Landau levels with both Rashba and Dresselhaus coupling

An electron in the continuum plane has H = ½π² + (σ_xπ_y − σ_yπ_x) + 0.3(σ_xπ_x − σ_yπ_y) + ½σ_z, with π = p + ½(−y, x) for a field B = 1, Pauli matrices σ and ħ = m = e = 1. With n the Landau index, the parity (−1)ⁿσ_z is conserved. Enclose E, the third Landau level of parity +1.

Bounds, including intermediate ones, are rounded outwards (lower ones down, upper ones up). Relative gaps come from the printed numbers.

The state (n, σ_z) has energy (n + ½) + ½σ_z. The Rashba term joins (n, ↑) to (n + 1, ↓), with the squared element 2·1·1²(n + 1) = 2(n + 1). The Dresselhaus term joins (n, ↓) to (n + 1, ↑), with 0.18(n + 1). The sector is a chain with energies aᵢ and bonds bᵢ from i to i + 1:
i | n, spin | aᵢ | bᵢ²
0 | 0, ↑ | 1 | 2
1 | 1, ↓ | 1 | 0.36
2 | 2, ↑ | 3 | 6
3 | 3, ↓ | 3 | 0.72
4 | 4, ↑ | 5 | 10
5 | 5, ↓ | 5 | 1.08
6 | 6, ↑ | 7 | 14
7 | 7, ↓ | 7 | 1.44
8 | 8, ↑ | 9 | 18
9 | 9, ↓ | 9 | 1.8
10 | 10, ↑ | 11 | 22
11 | 11, ↓ | 11 | 2.16
12 | 12, ↑ | 13 | 26
13 | 13, ↓ | 13 | 2.52

Cutting the chain gives upper bounds. For lower bounds, Cauchy–Schwarz trades each bond b of the tail for shifts −w and −b²/w of its two sites. If the tail then stays above ε, there are at most as many levels below ε as negative pivots dᵢ = aᵢ − ε − bᵢ²/dᵢ₊₁.

Keep 6 sites, with w alternating between 0.45 and 2.9 from b₅ on. Site 6 becomes 7 − 2.9 − 1.08/0.45 ≥ 1.70, and site 7 becomes 7 − 0.45 − 14/2.9 ≥ 1.72. Every two sites these rise by 1.2 and 0.62. At ε = 1.68:
  d₅ = 3.32 − 0.45 ≈ 2.87
  d₄ = 3.32 − 10/2.87 ≈ −0.16432
  d₃ = 1.32 + 0.72/0.16432 ≈ 5.702
  d₂ = 1.32 − 6/5.702 ≈ 0.268
  d₁ = −0.68 − 0.36/0.268 ≈ −2.02
  d₀ = −0.68 + 2/2.02 ≈ 0.31
With two negative pivots, E ≥ 1.68. The plain cut at ε = 1.90 has
  d₅ = 3.1
  d₄ = 3.1 − 10/3.10 ≈ −0.1258
  d₃ = 1.1 + 0.72/0.1258 ≈ 6.823
  d₂ = 1.1 − 6/6.823 ≈ 0.221
  d₁ = −0.9 − 0.36/0.221 ≈ −2.53
  d₀ = −0.9 + 2/2.53 ≈ −0.11
With three negative pivots, E ≤ 1.90.

Keep 12 sites, with w alternating between 0.25 and 2.4 from b₁₁ on. Site 12 becomes 13 − 2.4 − 2.16/0.25 ≥ 1.9600000, and site 13 becomes 13 − 0.25 − 26/2.4 ≥ 1.9166666. Every two sites these rise by 0.56 and 0.33. At ε = 1.6975930:
  d₁₁ = 9.302407 − 0.25 ≈ 9.052407
  d₁₀ = 9.302407 − 22/9.052407 ≈ 6.8721141508
  d₉ = 7.302407 − 1.8/6.8721141508 ≈ 7.04047887126
  d₈ = 7.302407 − 18/7.04047887126 ≈ 4.74576272492
  d₇ = 5.302407 − 1.44/4.74576272492 ≈ 4.99897842941
  d₆ = 5.302407 − 14/4.99897842941 ≈ 2.50183480356
  d₅ = 3.302407 − 1.08/2.50183480356 ≈ 2.870723821533
  d₄ = 3.302407 − 10/2.870723821533 ≈ −0.18103502427
  d₃ = 1.302407 + 0.72/0.18103502427 ≈ 5.2795379607
  d₂ = 1.302407 − 6/5.2795379607 ≈ 0.1659439147
  d₁ = −0.697593 − 0.36/0.1659439147 ≈ −2.86700066
  d₀ = −0.697593 + 2/2.86700066 ≈ 0.00000014
With two negative pivots, E ≥ 1.6975930. The plain cut at ε = 1.6975954 has
  d₁₁ = 9.3024046
  d₁₀ = 9.3024046 − 22/9.3024046 ≈ 6.93742469
  d₉ = 7.3024046 − 1.8/6.93742469 ≈ 7.042942324
  d₈ = 7.3024046 − 18/7.042942324 ≈ 4.7466545779
  d₇ = 5.3024046 − 1.44/4.7466545779 ≈ 4.99903304086
  d₆ = 5.3024046 − 14/4.99903304086 ≈ 2.50186299814
  d₅ = 3.3024046 − 1.08/2.50186299814 ≈ 2.87072628636
  d₄ = 3.3024046 − 10/2.87072628636 ≈ −0.1810344334
  d₃ = 1.3024046 + 0.72/0.1810344334 ≈ 5.27954854
  d₂ = 1.3024046 − 6/5.27954854 ≈ 0.16594379
  d₁ = −0.6975954 − 0.36/0.16594379 ≈ −2.8670047
  d₀ = −0.6975954 + 2/2.8670047 ≈ −0.0000032
With three negative pivots, E ≤ 1.6975954.

In exact arithmetic, with gaps relative to the cyclotron energy 1:
sites | first w | lower | upper | relative gap | seconds
3 | 3.3 | 0.5 | 3.3 | 2.8 | 0.03
4 | 0.87 | 0.9 | 2.5 | 1.6 | 0.03
5 | 3.6 | 1.61 | 2.43 | 0.82 | 0.04
6 | 0.45 | 1.68 | 1.90 | 0.22 | 0.04
8 | 0.31 | 1.697 | 1.709 | 0.012 | 0.04
10 | 0.27 | 1.69758 | 1.69783 | 2.5e-4 | 0.04
12 | 0.25 | 1.6975930 | 1.6975954 | 2.4e-6 | 0.04
15 | 2.3 | 1.6975930877 | 1.6975930900 | 2.3e-9 | 0.04

The eigenstate's weights on sites 0 to 11 are about 0.02300, 0.00560, 0.07317, 0.01575, 0.34601, 0.41986, 0.07244, 0.04059, 0.00259, 9.4e-4, 3.6e-5 and 9.6e-6 (uncertified). The unrounded weights of all sites give ⟨σ_z⟩ ≈ 0.035.

The first three levels of each parity:
parity | level | lower | upper
+1 | 1 | −0.52283 | −0.52282
+1 | 2 | 0.43977 | 0.43978
+1 | 3 | 1.69759 | 1.69760
−1 | 1 | −0.36318 | −0.36317
−1 | 2 | 0.19320 | 0.19321
−1 | 3 | 1.06597 | 1.06598
The ground level has parity +1, and the first gap lies between 0.15964 and 0.15966, against 1 without spin–orbit coupling.